Which orbitals give the best lower bound from a few operators: the out-of-plane π electrons of the radical [CH2]C(C)=C=O

The radical C₄H₅O (SMILES [CH2]C(C)=C=O, with its heavy atoms numbered from the left). Bond lengths in Å: C1–C2 1.39; C2–C4 1.33. We keep 5 electrons in 4 localized ROHF/6-31G* orbitals of the doublet, and freeze the other 32. Filled in the mean field: 1 = p(O), 2 = π(C1–C2–C4). Half filled: 3 = p(C1) − p(C4). Empty: 4 = π*(C2–C4).

Let a_p and b_p remove an up and a down electron from orbital p, and E_pq = a_p†a_q + b_p†b_q. Then H = Σ h_pq E_pq + ½ Σ (pq|rs) (E_pq E_rs − δ_qr E_ps) is defined by these rounded integrals, with h_pq = h_qp and (pq|rs) = (qp|rs) = (rs|pq). Any others are set to zero. That can drop small repulsion integrals, apart from their mean field, which we add to h. With that and the rounding, this H is only a model of the active space. Energies are in millihartree.
h11 = −1983, h22 = −1709, h33 = −1299, h44 = −1368, h12 = −111, h13 = −23, h14 = −5, h23 = 80, h24 = 40, h34 = −147
(11|11) = 687, (11|22) = 262, (11|33) = 217, (11|44) = 371, (22|22) = 445, (22|33) = 328, (22|44) = 428, (33|33) = 437, (33|44) = 309, (44|44) = 467
(12|12) = 14, (13|13) = 25, (14|14) = 65, (23|23) = 64, (24|24) = 100, (34|34) = 57
(11|12) = 26, (11|13) = 82, (11|14) = 106, (11|23) = −54, (11|24) = −61, (11|34) = 92, (22|12) = −3, (22|13) = −21, (22|14) = −54, (22|23) = −37, (22|24) = 51, (22|34) = 4, (33|12) = −13, (33|13) = −33, (33|14) = −15, (33|23) = 65, (33|34) = −59, (44|12) = 14, (44|13) = −5, (44|14) = −38, (44|23) = −57, (44|24) = 11, (44|34) = 40
(12|14) = −7, (12|23) = −17, (12|24) = −30, (12|34) = 21, (13|14) = 35, (13|23) = −10, (13|34) = 15, (14|23) = 14, (14|24) = −4, (14|34) = 3, (23|24) = 11, (23|34) = −48, (24|34) = −40

E₀ is the lowest energy of this finite-basis H for 5 electrons with total spin 1/2. ⟨H⟩ is linear in the moments γ_pq = ⟨E_pq⟩ and Γ(pq|rs) = ⟨E_pq E_rs⟩ − δ_qr γ_ps, the spin-free one- and two-electron reduced density matrices (RDMs). As H is real, we can take the state to be real, with γ_pq = γ_qp and Γ(pq|rs) = Γ(rs|pq) = Γ(qp|sr). Minimizing ⟨H⟩ over all values of the moments that meet a chosen set of necessary conditions is a semidefinite program, and gives a lower bound (the variational 2-RDM method, or bootstrap).

Our operators are the excitations E_pq, the triplet excitations M_pq = √6 b_p†a_q, the singlet pairs S_pq = b_q a_p + b_p a_q, the triplet pairs T_pq = √6 a_q a_p, the hole pairs S† and T†, and c_p = √2 a_p and c†. The square roots only clear fractions. Averaging a state over all directions of its spin leaves γ and Γ unchanged, so we always do so, for trial states too. Then γ and Γ determine the averages of our operators' products. Normal ordering gives
⟨M_pq†M_rs⟩ = 3δ_pr γ_qs − Γ(qp|rs) − 2Γ(qs|rp)
⟨S_pq†S_rs⟩ = Γ(pr|qs) + Γ(ps|qr)
For holes, add 2δ_pq w_rs + 2δ_rs w_pq − δ_ps w_rq − δ_rq w_ps to each Γ(pq|rs), where w = δ − γ.

The N-representability conditions that we impose are:
- Sum rules, two for the number of electrons and one for the total spin: Σ γ_pp = 5, Σ_r Γ(pq|rr) = 4γ_pq and Σ Γ(pq|qp) = −4.
- Box bounds: 0 ≤ γ_pp ≤ 2, 0 ≤ Γ(pp|qq) ≤ 4, and any other γ is within ±1 and Γ within ±2.
- ⟨A†A⟩ ≥ 0 for each single operator A above.
- The square O†O has ⟨O†O⟩ ≥ 0 for every real combination O of the operators in a chosen basis, so that their moment matrix ⟨A†B⟩ is positive semidefinite. It has a block for each type of operator, and the constant 1 counts as type E. Complete blocks give the P (S, T), Q (S†, T†) and G (E, M) conditions.

This H is small enough to diagonalize, so we do that first. To make a trial state, we take the main kets of the exact lowest state, and optimize and round their amplitudes. This trial state, which we don't normalize, gives an upper bound. In its kets, pq creates the singlet pair a_p†b_q† + a_q†b_p†, pp creates a_p†b_p†, and a lone p creates a_p†.
ψ = 200|11 22 3⟩ + 24|11 23 4⟩ − 22|11 44 3⟩ + 12|11 22 4⟩ + 11|11 24 3⟩ − 9|11 44 2⟩ − 9|22 44 3⟩ − 6|11 33 2⟩ + 6|22 34 1⟩ + 5|22 33 1⟩ + 5|22 33 4⟩ − 4|12 44 3⟩ + 2|14 33 2⟩
Its energy is U ≈ −5556.305, and its correlation energy, counted from its first ket, is 26. The orbitals hold 1.99, 1.95, 1.00 and 0.06 electrons. By the gap we mean U minus the lower bound, and by a gain or loss a rise or fall of the lower bound. We also solve with complete blocks beforehand, and use that bound and E₀ to judge our progress and decide when to stop.

We start with an empty basis. The bound is then −12038.

A complete block is the same condition in any orbitals, but a few operators are not, and nor are the box bounds. We add up to 26 operators in these orbitals, and then start again in delocalized orbitals and atom-centred orbitals that span the same space. To set that budget, we made a first run in each set of orbitals, not shown here. Each could go past 14 operators while its gap was still large, but had to stop once it had 26 or more. They added 26, 26 and 27 respectively, and all three were cut off with their gaps still large. We took the smallest number, but at least 14. At each step we look for single operators or small groups that would rule out the current minimizer, and shortlist them, mainly by cheap estimates that use ψ. We try each candidate by solving again, and keep the one that raises the bound most per operator. Those that we show or work through are picked afterwards: the winner, and a sample that favours large gains and violations. Choices are made before rounding, and ties or very near ties are broken arbitrarily. Gains, losses and computed bounds follow from the rounded gaps, so a very small gain or loss shows as zero. Moments, matrix entries, weights and other diagnostics are each rounded from unrounded values, so they can disagree in the last digits, or show as zero when small. Numbers are computed in floating point unless they are called proved. Proved bounds are rounded outwards, and the windows between them come from the printed numbers, as do percentages. By the minimizer we mean the optimal moments, taken near their analytic centre if they aren't unique.

In tables, O combines the new operators, and perhaps some already in the basis, so that its square has a negative average at the minimizer.

Steps 1 and 2, showing only what we keep:
step | gap | add | O | ⟨O†O⟩ | in ψ | gain
1 | 6482 | S11†, S13†, S14† | S11† + 0.9 S13† + 0.9 S14† | −28 | <0.1 | 1462
2 | 5020 | S23†, S33† | S23† + S33† | −12 | <0.1 | 812

The dual solution is a certificate: it writes ⟨H⟩ as the bound plus nonnegative terms, such as weighted squares. A term's slack is its value in ψ, so the slacks add up to the gap and show where the bound, or ψ, falls short. In a tight certificate, an operator's square can therefore have a large weight only if the operator nearly annihilates ψ. A certificate's split into squares isn't unique, so squares that we quote in different places can come from different splits.

Step 3. The gap is 4208. We try 22 candidates, and show 10.
(a) The minimizer has Γ(11|12) = −2 (0.01 in ψ; coefficient 52 in ⟨H⟩, counting every term with this moment), γ12 = 1 (0.01 in ψ; coefficient −222 in ⟨H⟩), γ11 = 2, γ22 = 2, Γ(11|11) = 2, Γ(11|22) = 4 and Γ(12|21) = −2. For O = S11† + S12†,
⟨O†O⟩ = [4 − 4γ11 + 2Γ(11|11)] + [2 − γ11 − γ22 + Γ(11|22) + Γ(12|21)] + 2[2Γ(11|12) − 2γ12] = 0.00 + 0.00 − 12.00 = −12.00, against less than 0.1 in ψ.
Adding S12† would constrain Γ(11|24), γ12, Γ(12|23), Γ(13|23) and 5 more, whose box-bound terms have slack 222 + 82 + 67 + 40 + 141 = 552. It gains 376.
(b) The minimizer has Γ(14|33) = −2 (−0.03 in ψ; coefficient −30 in ⟨H⟩) and Γ(13|34) = −2 (−0.03 in ψ; coefficient 30 in ⟨H⟩). For A = S13† and B = S34†,
⟨A†A⟩ = 2 − γ11 − γ33 + Γ(11|33) + Γ(13|31) = 0
⟨A†B⟩ = −γ14 + Γ(13|34) + Γ(14|33) = −4.67, ⟨B†B⟩ = 2 − γ33 − γ44 + Γ(33|44) + Γ(34|43) = 1
So O = A + 0.9B has ⟨O†O⟩ = −7.6, against 0.74 in ψ.
Adding S34† would constrain Γ(33|34), Γ(23|34), Γ(13|14), Γ(14|33) and 5 more, whose box-bound terms have slack 335 + 173 + 139 + 74 + 160 = 881. It gains 693.
(c) The minimizer has Γ(12|22) = 2 (0.01 in ψ; coefficient −6 in ⟨H⟩) and Γ(11|24) = 2 (−0.01 in ψ; coefficient −122 in ⟨H⟩). For A = M12, B = M14 and C = M22,
⟨A†A⟩ = 3γ22 − 2Γ(11|22) − Γ(12|21) = 0
⟨A†B⟩ = 3γ24 − 2Γ(11|24) − Γ(12|41) = −9, ⟨B†B⟩ = 3γ44 − 2Γ(11|44) − Γ(14|41) = 0
⟨A†C⟩ = −3Γ(12|22) = −6, ⟨B†C⟩ = −2Γ(12|24) − Γ(14|22) = −6, ⟨C†C⟩ = 3γ22 − 3Γ(22|22) = 0
So O = A + B + 0.9C has ⟨O†O⟩ = −40, against 0.1 in ψ.
Adding M12, M14 and M22 would constrain Γ(11|24), Γ(12|24), Γ(12|22), Γ(14|22) and 2 more, whose box-bound terms have slack 222 + 118 + 91 + 84 + 62 = 577. They gain 544.
Gains from other candidates: E21, E22 and E24 → 494; E33 and E34 → 256; M14 and M22 → 180; S24 and S34 → 70; S33 and S34 → 348; S22† → 435; S24† → 356.
We keep S34†, which puts a singlet pair into p(C1) − p(C4) and π*(C2–C4).

Step 4. The gap is 3515. We try 22 candidates, and show 10.
Terms with most slack, taking at most one from each block: 134(2 − Γ(11|24)) has 270; 96(2 − Γ(23|43)) has 192.
(a) The minimizer has Γ(14|34) = −2 (0.00 in ψ; coefficient 6 in ⟨H⟩) and Γ(14|14) = −2 (−0.09 in ψ; coefficient 65 in ⟨H⟩). For A = S11†, B = S13† and C = S44†,
⟨A†A⟩ = 4 − 4γ11 + 2Γ(11|11) = 0.00
⟨A†B⟩ = −2γ13 + 2Γ(11|13) = 0.00, ⟨B†B⟩ = 2 − γ11 − γ33 + Γ(11|33) + Γ(13|31) = 0.00
⟨A†C⟩ = 2Γ(14|14) = −4, ⟨B†C⟩ = 2Γ(14|34) = −4, ⟨C†C⟩ = 4 − 4γ44 + 2Γ(44|44) = 3.74
So O = A + B + C has ⟨O†O⟩ = −12, against 3.5 in ψ.
Adding S44† would constrain Γ(24|34), Γ(14|14), Γ(34|34), γ34 and Γ(14|34), whose box-bound terms have slack 157 + 124 + 114 + 63 + 12 = 470. It gains 410.
(b) The minimizer has Γ(23|43) = 2 (0.00 in ψ; coefficient −96 in ⟨H⟩), Γ(22|44) = 0.13, Γ(24|42) = −0.06 and Γ(33|33) = 0.00. For O = S24 − S33,
⟨O†O⟩ = [Γ(22|44) + Γ(24|42)] + 2Γ(33|33) − 4Γ(23|43) = 0.07 + 0.00 − 8.00 = −7.93, against 0.01 in ψ.
Adding S24 and S33 would constrain Γ(23|43), whose box-bound term has slack 192. They gain 191.
(c) The minimizer has Γ(12|14) = 2 (0.00 in ψ; coefficient −14 in ⟨H⟩), γ11 = 2.00, γ22 = 2.00, γ44 = 0.06 and Γ(11|11) = 2.00. For O = S11† − S24†,
⟨O†O⟩ = [4 − 4γ11 + 2Γ(11|11)] + [2 − γ22 − γ44 + Γ(22|44) + Γ(24|42)] − 4Γ(12|14) = 0.00 + 0.01 − 8.00 = −7.99, against 0.01 in ψ.
Adding S24† would constrain Γ(23|43), Γ(24|43), Γ(22|34), Γ(12|34) and 8 more, whose box-bound terms have slack 192 + 160 + 134 + 84 + 345 = 915. It gains 482.
Gains from other candidates: E12, E24 and E34 → 363; E23 and E34 → 189; M12, M14 and M22 → 625; M12, M14 and M43 → 422; M21 and M24 → 94; S12† → 345; S22† → 477.
We keep S24†, which puts a singlet pair into π(C1–C2–C4) and π*(C2–C4). Since S24† puts an electron into the nearly full π(C1–C2–C4), it nearly annihilates ψ, and its square averages to only 0.0011 there. The new certificate has S24† in the square of S24† − 0.14 S34† − 0.1 S33† + 0.06 S13† + …, with weight 241, and its cross terms with S24† supply −68 of the coefficient −114 of Γ(23|44) in ⟨H⟩.

Steps 5 to 20, showing only what we keep:
step | gap | add | O | ⟨O†O⟩ | in ψ | gain
5 | 3033 | S22† | S14† − S22† | −8.0 | 0.06 | 524
6 | 2509 | S44† | S11† + S13† + S44† | −12 | 3.5 | 692
7 | 1817 | S12† | S11† + S12† | −12 | <0.1 | 503
8 | 1314 | T12†, T13†, T14† | T13† + T14† − 0.9 T12† | −25 | <0.1 | 570
9 | 744 | T24† | T12† − T24† | −8.2 | 0.05 | 136
10 | 608 | T23† | T14† + T23† | −8.0 | 0.07 | 231
11 | 377 | T34† | T34† − 0.9 T14† + 0.9 T24† | −12 | 2.6 | 243
12 | 134.2 | S33, S34 | S34 − 0.9 S33 | −2.1 | 0.03 | 82.3
13 | 51.9 | S24 | S24 − 0.9 S34 | −0.70 | 0.025 | 17.8
14 | 34.1 | S44 | S33 + 0.9 S44 | −1.0 | 0.07 | 10.2
15 | 23.92 | S23 | S34 + 0.9 S44 − 0.5 S23 | −0.25 | 0.12 | 5.48
16 | 18.44 | S22 | S44 + 0.2 S22 | −0.060 | 0.051 | 5.37
17 | 13.07 | S13 | S34 + 0.2 S13 − 0.2 S23 | −0.019 | 0.027 | 1.69
18 | 11.38 | S11 | S44 + 0.15 S22 + 0.1 S11 − 0.1 S23 | −0.018 | 0.023 | 1.80
19 | 9.58 | S12 | S44 + 0.16 S22 − 0.1 S12 − 0.1 S23 + 0.06 S11 | −0.016 | 0.018 | 0.81
20 | 8.77 | S14 | S34 + 0.8 S14 − 0.2 S23 | −0.046 | 0.037 | 0.51

With 26 operators added, the bound is −5564.57 and the gap is 8.26.

The sum-of-squares certificate for the conditions that we chose, rounded to rational numbers and verified in exact arithmetic, proves E₀ ≥ −5564.57. These are some of its main squares:
weight | operator | slack
201 | S11† + 0.23 S12† + 0.1 S13† + 0.08 S34† + … | 0.2
127 | S34 − 0.32 S24 + 0.31 S44 − 0.17 S23 + … | 1.0
67 | S44 + 0.23 S33 + 0.15 S22 − 0.11 S23 + … | 0.6
Since S11† puts an electron into the nearly full p(O), it nearly annihilates ψ, and its square averages to only 0.010 there.
To see why S34 and S23 go together, note that S34|11 23 4⟩ = S23|11 22 3⟩ and S34|11 24 3⟩ = S23|11 22 3⟩. In ψ, |11 23 4⟩, |11 24 3⟩ and |11 22 3⟩ have amplitudes 24, 11 and 200, so they cancel in S34 − 0.17 S23. Its square averages to 0.013 in ψ, against 0.048 for S34 alone.
Note that S44|11 44 3⟩ = S22|11 22 3⟩. These kets have amplitudes −22 and 200 in ψ, so they cancel in S44 + 0.11 S22. Its square averages to 0.019 in ψ, against 0.065 for S44 alone.

With the trial state, we have proved −5564.57 ≤ E₀ ≤ −5556.30, a window of 8.27, or 32% of ψ's correlation energy. Our earlier diagonalization gave E₀ ≈ −5556.59, so the lower bound is off by 7.98 and the upper by 0.29.

Now take delocalized orbitals. In terms of the first set of orbitals χ, they are:
1 = p(C4) + p(O) ≈ 0.88χ1 + 0.48χ2
2 = p(C1) + p(C2) + p(C4) − p(O) ≈ −0.48χ1 + 0.88χ2
3 = p(C1) − p(C4) ≈ χ3
4 = p(C1) − p(C2) + p(C4) − p(O) ≈ −χ4
The integrals are rounded afresh, so E₀ may change a little:
h11 = −2013, h22 = −1678, h33 = −1299, h44 = −1368, h12 = 55, h13 = 18, h14 = −14, h23 = 81, h24 = −37, h34 = 147
(11|11) = 567, (11|22) = 346, (11|33) = 232, (11|44) = 396, (22|22) = 397, (22|33) = 313, (22|44) = 403, (33|33) = 437, (33|44) = 309, (44|44) = 467
(12|12) = 98, (13|13) = 25, (14|14) = 70, (23|23) = 63, (24|24) = 96, (34|34) = 57
(11|12) = −114, (11|13) = 20, (11|14) = −26, (11|23) = −84, (11|24) = 84, (11|34) = −90, (22|12) = 25, (22|13) = −10, (22|14) = −14, (22|23) = −25, (22|24) = −50, (22|34) = −6, (33|12) = 39, (33|13) = 2, (33|14) = 13, (33|23) = 73, (33|24) = −9, (33|34) = 59, (44|12) = 32, (44|13) = −31, (44|14) = 28, (44|23) = −48, (44|24) = −27, (44|34) = −40
(12|13) = −39, (12|14) = 48, (12|23) = 19, (12|24) = −61, (12|34) = 25, (13|14) = −35, (13|23) = 11, (13|24) = 13, (13|34) = 10, (14|24) = 12, (14|34) = −17, (23|24) = −11, (23|34) = 50, (24|34) = −36

As before, we first diagonalize H, solve with complete blocks, and make a trial state:
ψ = 100|11 22 3⟩ − 13|11 23 4⟩ − 11|11 44 3⟩ − 6|11 22 4⟩ − 6|11 24 3⟩ − 4|11 33 2⟩ − 4|11 44 2⟩ − 4|22 44 3⟩ + 2|12 44 3⟩ − 2|13 22 4⟩ − 2|22 33 4⟩ − 2|22 44 1⟩ + |24 33 1⟩
Its energy is U ≈ −5553.747, and its correlation energy, counted from its first ket, is 27. The orbitals hold 1.99, 1.95, 1.00 and 0.06 electrons.

With the same starting basis, the bound is −13211.

Steps 1 to 7, showing only what we keep:
step | gap | add | O | ⟨O†O⟩ | in ψ | gain
1 | 7657 | S11†, S12†, S13†, S14† | S11† − S12† − 0.9 S14† + 0.8 S13† | −45 | <0.1 | 2142
2 | 5515 | S23†, S33† | S23† + S33† + 0.9 S14† | −26 | <0.1 | 1232
3 | 4283 | S22† | S22† + S23† | −11 | 0.1 | 760
4 | 3523 | S24† | S11† + S24† | −8.0 | 0.01 | 832
5 | 2691 | S44† | S11† + S12† + S44† | −12 | 3.4 | 759
6 | 1932 | S34† | S34† − 0.8 S22† + 0.8 S33† | −12 | 1.3 | 570
7 | 1362 | T12†, T13†, T14†, T24† | T13† − T14† − 0.9 T12† + 0.9 T24† | −46 | <0.1 | 775

Step 8. The gap is 587. We try 22 candidates, and show 8.
The off-diagonal moments that lower the minimizer's energy most, relative to ψ, are Γ(11|24) = −2.00 (0.01 in ψ; coefficient 168 in ⟨H⟩), Γ(11|23) = 2.00 (0.11 in ψ; coefficient −168 in ⟨H⟩) and γ34 = −1.00 (−0.07 in ψ; coefficient 294 in ⟨H⟩).
add | O | ⟨O†O⟩ | in ψ | gain
E12, E32, E34 | E12 + E34 + 0.8 E32 | −9.4 | 0.37 | 185
E21, E43, E44 | E21 + 0.9 E44 + 0.7 E43 | −7.2 | 0.48 | 111
M14, M24 | M14 − M24 | −6.0 | 0.09 | 58
T14, T24 | T14 + T24 | −5.6 | 0.20 | 53
T14, T24, T34 | T14 + 0.9 T34 + 0.7 T24 | −12 | 0.3 | 146
T23† | T12† + T23† | −8.0 | 0.05 | 146
T34† | T34† + 0.9 T13† + 0.9 T24† | −12 | 2.7 | 208
c2†, c3†, c4† | c2† + 0.7 c3† − 0.5 c4† | −2.1 | 0.91 | 157
We keep T34†.

Step 9. The gap is 379. We try 22 candidates.
Slack in each block or other part of the certificate, leaving out any that rounds to zero: box bounds 264, single operators 8, S† 99, T† 8.
Off the diagonal, the energy is lowered most by Γ(11|24) = −2.00 (0.01 in ψ; coefficient 168 in ⟨H⟩), γ34 = −1 (−0.07 in ψ; coefficient 294 in ⟨H⟩), Γ(33|34) = −1.24 (−0.01 in ψ; coefficient 118 in ⟨H⟩) and Γ(12|44) = −1.99 (−0.02 in ψ; coefficient 64 in ⟨H⟩).
As a check, we then solve for each operator not yet in block T†, with these gains: T23† → 246.
The best of these is also the best of our candidates. We keep T23†. The new certificate has T23† in the square of T23† + 0.11 T34† − 0.06 T13† + 0.05 T14† + …, with weight 122, and its cross terms with T23† supply 43 of the coefficient 110 of γ12 in ⟨H⟩.

If a square averages to −v at the minimizer, forcing it up to zero should raise the bound by about kv²/2, where k is its stiffness. A new operator often gains more than that, since it allows other squares too. One extra solve gives the stiffness of every square: 1/k = gᵀ(∇²Φ)⁻¹g, where g is the gradient of that average with respect to the independent moments, and Φ = −μ Σ log det is the interior-point solver's barrier, summed over the blocks and scalar inequalities, at the central path's point with μ = gap/200. These estimates can be a poor guide, so we leave them out at steps where box bounds account for much of the gap.

Step 10. The gap is 133.3. We try 22 candidates, and show 8.
Slack by part: single operators 1, S† 119, T† 13.
Off the diagonal, the energy is lowered most by γ34 = −0.36 (−0.07 in ψ; coefficient 294 in ⟨H⟩), Γ(33|34) = −0.61 (−0.01 in ψ; coefficient 118 in ⟨H⟩), Γ(11|24) = −0.39 (0.01 in ψ; coefficient 168 in ⟨H⟩) and Γ(34|44) = 0.57 (−0.01 in ψ; coefficient −80 in ⟨H⟩).
add | lowest eigenvector of the enlarged matrix | eigenvalue −v | eigenvector's square in ψ | k | kv²/2 | gain
E33, E34 | 0.9 E34 + 0.5 E33 | −0.53 | 0.25 | 1300 | 183 | 53.7
E34, E43 | 0.9 E34 + 0.4 E43 | −0.16 | 0.22 | 610 | 7.8 | 5.9
E34, E44 | 0.7 E34 − 0.7 E44 | −0.46 | 0.081 | 730 | 77 | 47.2
M34, M44 | 0.7 M44 + 0.7 M34 | −1.5 | 0.11 | 150 | 169 | 61.9
M43, M44 | 0.8 M44 + 0.5 M43 | −1.6 | 0.70 | 110 | 141 | 48.2
S33, S34 | 0.7 S34 + 0.7 S33 | −1.2 | 0.01 | 370 | 266 | 82.4
S34, S44 | 0.7 S34 − 0.7 S44 | −1.1 | 0.07 | 330 | 200 | 77.1
T23, T24, T34 | 0.9 T24 + 0.4 T34 + 0.3 T23 | −0.18 | 0.15 | 110 | 1.8 | 1.8
We keep S33 and S34. The new certificate has S34 in the square of S34 + 0.5 S33, with weight 73.

Steps 11 to 18, showing only what we keep:
step | gap | add | O | ⟨O†O⟩ | in ψ | gain
11 | 50.9 | S24 | S24 − 0.9 S34 | −0.67 | 0.023 | 14.1
12 | 36.8 | S44 | S33 + 0.9 S44 | −1.0 | 0.07 | 9.0
13 | 27.81 | S23 | S34 − 0.8 S44 + 0.4 S23 | −0.23 | 0.069 | 6.45
14 | 21.36 | S22 | S44 + 0.2 S22 | −0.082 | 0.049 | 4.99
15 | 16.37 | S14 | S14 + 0.9 S44 | −0.27 | 0.10 | 4.80
16 | 11.57 | S11 | S44 + 0.14 S22 + 0.1 S11 | −0.024 | 0.031 | 1.95
17 | 9.62 | S13 | S44 − 0.2 S13 + 0.1 S22 + 0.06 S11 | −0.032 | 0.039 | 1.14
18 | 8.48 | S12 | S44 + 0.14 S22 + 0.1 S12 − 0.1 S13 + 0.06 S11 | −0.0079 | 0.022 | 0.70

With 26 operators added, the bound is −5561.53 and the gap is 7.78.

The sum-of-squares certificate for the conditions that we chose, rounded to rational numbers and verified in exact arithmetic, proves E₀ ≥ −5561.53. These are some of its main squares:
weight | operator | slack
171 | S11† − 0.38 S12† + 0.12 S22† − 0.09 S23† + … | 0.4
133 | S34 − 0.3 S24 − 0.26 S44 + 0.18 S23 + … | 0.9
76 | S44 + 0.21 S33 + 0.14 S22 + 0.1 S14 + … | 0.6
Note that S34|11 23 4⟩ = S23|11 22 3⟩ and S34|11 24 3⟩ = S23|11 22 3⟩. In ψ, |11 23 4⟩, |11 24 3⟩ and |11 22 3⟩ have amplitudes −13, −6 and 100, so they cancel in S34 + 0.19 S23. Its square averages to 0.0081 in ψ, against 0.049 for S34 alone.

With the trial state, we have proved −5561.53 ≤ E₀ ≤ −5553.74, a window of 7.79, or 29% of ψ's correlation energy. Our earlier diagonalization gave E₀ ≈ −5553.94, so the lower bound is off by 7.59 and the upper by 0.20.

Now take atom-centred orbitals. In terms of the first set of orbitals χ, they are:
1 = p(C1) ≈ −0.11χ1 + 0.35χ2 + 0.89χ3 − 0.26χ4
2 = p(C2) ≈ −0.15χ1 + 0.76χ2 − 0.14χ3 + 0.62χ4
3 = p(C4) ≈ 0.34χ1 + 0.55χ2 − 0.37χ3 − 0.67χ4
4 = p(O) ≈ 0.92χ1 + 0.22χ3 + 0.32χ4
The integrals are rounded afresh, so E₀ may change a little:
h11 = −1239, h22 = −1507, h33 = −1696, h44 = −1916, h12 = −127, h13 = 5, h14 = −1, h23 = −141, h24 = 23, h34 = −178
(11|11) = 567, (11|22) = 317, (11|33) = 208, (11|44) = 149, (22|22) = 630, (22|33) = 349, (22|44) = 210, (33|33) = 637, (33|44) = 378, (44|44) = 811
(12|12) = 5, (23|23) = 7, (34|34) = 6
(11|12) = 2, (11|13) = 5, (11|14) = −2, (11|23) = −4, (11|24) = 3, (11|34) = −4, (22|12) = −3, (22|23) = −9, (22|24) = 11, (22|34) = −11, (33|12) = −6, (33|13) = 6, (33|23) = −10, (33|24) = −4, (44|12) = −3, (44|13) = 4, (44|14) = −6, (44|23) = −13, (44|24) = 12, (44|34) = 2
(23|24) = −2, (23|34) = −2

As before, we first diagonalize H, solve with complete blocks, and make a trial state:
ψ = 100|22 44 1⟩ + 89|23 44 1⟩ + 59|33 44 1⟩ − 55|11 44 3⟩ + 51|22 34 1⟩ − 49|22 44 3⟩ − 45|12 44 3⟩ − 43|11 44 2⟩ − 42|24 33 1⟩ + 34|11 33 4⟩ + 27|12 33 4⟩ + 24|22 33 4⟩ − 23|11 34 2⟩ + 22|33 44 2⟩ + 16|22 33 1⟩ − 8|11 33 2⟩ + 6|11 23 4⟩ − 4|13 22 4⟩
Its energy is U ≈ −5550.836, and its correlation energy, counted from the determinant of its most occupied natural orbitals, is 29. The orbitals hold 1.06, 1.17, 1.02 and 1.75 electrons.

With the same starting basis, the bound is −6594.

Steps 1 to 4, showing only what we keep:
step | gap | add | O | ⟨O†O⟩ | in ψ | gain
1 | 1043 | c3†, c4† | c4† + 0.6 c3† | −0.84 | 0.017 | 135
2 | 908 | c2† | c2† − c4† | −1.0 | 0.42 | 51
3 | 857 | c1† | c1† + c4† | −1.0 | 1.2 | 92
4 | 765 | c1, c2, c3, c4 | c2 − c3 − 0.8 c1 + 0.6 c4 | −3.0 | 0.27 | 209

Step 5. The gap is 556. We try 22 candidates, and show 4.
Off the diagonal, the energy is lowered most by Γ(24|44) = −2 (−0.30 in ψ; coefficient 24 in ⟨H⟩), Γ(22|24) = −2 (−0.21 in ψ; coefficient 22 in ⟨H⟩), Γ(23|33) = 2 (0.33 in ψ; coefficient −20 in ⟨H⟩) and γ34 = 0.59 (0.49 in ψ; coefficient −356 in ⟨H⟩).
Gains from some candidates: E33, E42 and E44 → 62; M23, M33 and M42 → 23; M32 and M42 → 36; S22 and S24 → 22.
A larger group can help where its members can't. So when progress is slow, we may also add many of a block's operators at once, and repeatedly drop those that the certificate needs least. Of the groups along the way that are small enough for one step (never over 14) and keep over 15% of the gain that the pruning starts with, we take the one that gains most per operator. Blocks that are hardly violated or lack fewer than four operators are left out. A dash means that the operators added gain too little to be worth pruning, or that pruning left no such group.
block | lowest eigenvalue if complete | missing operators | gain from all | group left by pruning | its gain | per operator
E | −11 | 17 | 515 | 1, E12, E21, E22, E23, E32, E33, E42, E43, E44 | 369 | 37
M | −21 | 16 | 467 | M11, M12, M13, M14, M21, M22, M23, M24, M31, M32, M33, M41, M42, M43 | 384 | 27
S | −12 | 10 | 214 | S22, S23, S24, S33, S34, S44 | 153 | 26
S† | −12 | 10 | 263 | S22†, S23†, S24†, S33†, S34†, S44† | 182 | 30
T | −1.6 | 6 | 0 | – | – | –
T† | −4.6 | 6 | 42 | – | – | –
We keep the constant, E12, E21, E22, E23, E32, E33, E42, E43 and E44.

Step 6. The gap is 187.1. We try 22 candidates, and show 10.
Slack by part: box bounds 74, single operators 12, E 79, c 11, c† 11.
Terms with most slack: the square of E33 + 0.6 E44 − 0.3 E22 − 1.75 + … with weight 156 has 41; 8.0(2 − Γ(13|22)) has 17.
Off the diagonal, the energy is lowered most by γ34 = 0.59 (0.49 in ψ; coefficient −356 in ⟨H⟩), Γ(14|44) = 2 (−0.03 in ψ; coefficient −12 in ⟨H⟩), Γ(13|33) = −2 (0.01 in ψ; coefficient 12 in ⟨H⟩) and γ12 = 0.59 (0.50 in ψ; coefficient −254 in ⟨H⟩).
add | O | ⟨O†O⟩ | in ψ | gain
E13 | E13 − 0.7 E22 + 0.7 E33 | −5.3 | 1.2 | 27.6
E14 | E14 + 0.8 E22 − 0.7 E44 | −5.1 | 1.3 | 27.8
E31 | E31 − 0.7 E22 + 0.7 E33 | −5.3 | 1.2 | 27.2
E34 | E43 + 0.9 E34 | −2.5 | 1.3 | 20.1
E41 | E41 + 0.8 E22 − 0.6 E44 | −5.3 | 0.58 | 30.2
M41, M44 | M41 + M44 | −10 | 1.3 | 20.0
S14, S44 | S14 − 0.8 S44 | −4.0 | 2.9 | 15.3
S11†, S14† | S11† − S14† | −7.7 | 0.45 | 7.7
S14†, S44† | S14† − S44† | −8.1 | 0.09 | 23.9
S33†, S44† | S33† + S44† | −7.7 | 1.0 | 12.0
We keep E41, which moves an electron from p(C1) to p(O).

Step 7. The gap is 156.9. We try 22 candidates.
As a check, we then solve for each operator not yet in block E, with these gains: E11 → 0.0; E13 → 27.6; E14 → 1.9; E24 → 16.5; E31 → 27.2; E34 → 20.4.
The best of these is also the best of our candidates. We keep E13, which moves an electron from p(C4) to p(C1).

Steps 8 to 12, showing only what we keep:
step | gap | add | O | ⟨O†O⟩ | in ψ | gain
8 | 129.3 | E34 | E43 + 0.9 E34 | −2.5 | 1.3 | 20.3
9 | 109.0 | E31 | E31 + 0.5 E21 − 0.4 E32 | −0.86 | 0.070 | 21.9
10 | 87.1 | E24 | E24 + 0.8 E22 − 0.7 E23 | −1.0 | 0.51 | 32.0
11 | 55.1 | E14 | E13 − 0.8 E14 − 0.4 E12 | −0.55 | 0.15 | 14.5
12 | 40.6 | S11†, S12† | S11† + 0.4 S12† | −0.19 | 0.020 | 6.8

With 26 operators added, the bound is −5584.6 and the gap is 33.8.

The sum-of-squares certificate for the conditions that we chose, rounded to rational numbers and verified in exact arithmetic, proves E₀ ≥ −5584.7. These are some of its main squares:
weight | operator | slack
365 | E33 + 0.54 E44 + 0.36 E22 − 2.47 + … | 7.6
219 | E22 + 0.27 E12 − 0.2 E23 − 1.39 + … | 9.1
140 | E44 + 0.43 E34 − 0.4 E43 − 1.76 + … | 1.3

With the trial state, we have proved −5584.7 ≤ E₀ ≤ −5550.8, a window of 33.9, or 1.2 times ψ's correlation energy. Our earlier diagonalization gave E₀ ≈ −5551.0, so the lower bound is off by 33.7 and the upper by 0.2.

Each set of orbitals has its own trial state, and complete blocks would leave them gaps of 2.209, 2.088 and 2.078. So to compare them, we give how far each gap is above that:
operators added, at most | localized orbitals | delocalized orbitals | atom-centred orbitals
0 | 6480 | 7655 | 1041
5 | 4206 | 5513 | 763
10 | 1312 | 1360 | 554
16 | 132.0 | 131.2 | 554
21 | 16.23 | 19.27 | 106.9
26 | 6.05 | 5.69 | 31.7